Relaxation rate of a birth–death process with saturable gain

A count n = 0, 1, 2, … rises by one at rate b(n) = 0.25n + 12(n + 1)/(n + 4) (division + saturable gain) and falls by one at rate d(n) = 2 min(n, 6) + 6 max(n − 6, 0) (service + impatience). Bound the generator's gap Δ, with no cut-off on n.

Bounds are rounded outwards (lower ones down, upper ones up), and the constant B in Hardy's inequality is rounded up. Percentages come from the printed bounds.

For any observable f, the differences f(n+1) − f(n) decay under a tridiagonal matrix whose row n is −d(n), a(n) = b(n) + d(n+1), −b(n+1). Constants drop out, so its lowest level is Δ. A positive trial vector with successive ratios v(n) gives Chen's Barta-type bound Δ ≥ inf κ(n), κ = a(n) − d(n)/v(n−1) − b(n+1)v(n).
With v = 1, κ = (23n² + 207n + 316)/[4(n + 4)(n + 5)] for n ≥ 6, and runs −0.05, 0.55, 25/28, 31/28, 1.25, 1.35, …. Its least value is at n = 0, and gives no bound.

From π(n+1)/π(n) = b(n)/d(n+1), the equilibrium π runs 0.080, 0.120, 0.151, 0.164, 0.156, 0.133, 0.102, 0.056, 0.025, 0.0090, 0.0029, …, with median 3. Hardy's inequality gives Δ ≥ 1/(4B), where B is the largest product of a tail's probability and the resistance Σ1/(πb) between it and the median. From the unrounded π, the largest on each side are 0.0800 × 6.83 for n ≤ 0 and 0.329 × 1.56 for n ≥ 5. So Δ ≥ 1/(4 × 0.547) ≥ 0.457.

To force κ ≥ x, take p(n) = b(n+1)v(n) from the pivots p(n) = a(n) − x − b(n)d(n)/p(n−1):
n | b | d | a | p at x = 1.33, rounded down | at 1.34, up
0 | 3 | 0 | 5 | 3.67 | 3.66
1 | 5.05 | 2 | 9.05 | 4.967 | 4.951
2 | 6.5 | 4 | 12.5 | 5.935 | 5.909
3 | 213/28 | 6 | 437/28 | 6.586 | 6.543
4 | 8.5 | 8 | 18.5 | 6.845 | 6.768
5 | 9.25 | 10 | 21.25 | 6.406 | 6.243
6 | 9.9 | 12 | 27.9 | 8.024 | 7.531
7 | 461/44 | 18 | 1517/44 | 9.643 | 8.096
8 | 11 | 24 | 41 | 12.29 | 7.052
9 | 597/52 | 30 | 2469/52 | – | −2.699
As p(8) ≥ b(9), continue with v = 1. Then κ(9 + j) − 1.33 ≥ (221j² + 5967j + 38422)/[50(j + 13)(j + 14)] ≥ 0, so Δ ≥ 1.33. The pivot −2.699 shows that a finite block has a level at or below 1.34, so Δ ≤ 1.34.

The same two tests, with x optimized:
pivots kept | tail v | Δ ≥ | Δ ≤ | width over the best upper bound | seconds
2 | 1 | 0.369 | 3.26 | 216% | 0.09
4 | 1 | 0.804 | 2.02 | 91% | 0.09
6 | 1 | 0.989 | 1.53 | 40% | 0.08
8 | 1 | 1.320 | 1.368 | 3.6% | 0.1
10 | 1 | 1.33501 | 1.3391 | 0.31% | 0.08
12 | 1 | 1.33577 | 1.33604 | 0.020% | 0.1
14 | 1 | 1.33581 | 1.33583 | 0.0015% | 0.1

So 1.33581 ≤ Δ ≤ 1.33583, a width of 0.0015% of the upper bound. Hardy reaches 34% of that bound. The test function n has ⟨b⟩/Var n ≈ 7.65/4.73, about 1.21 times that bound (uncertified).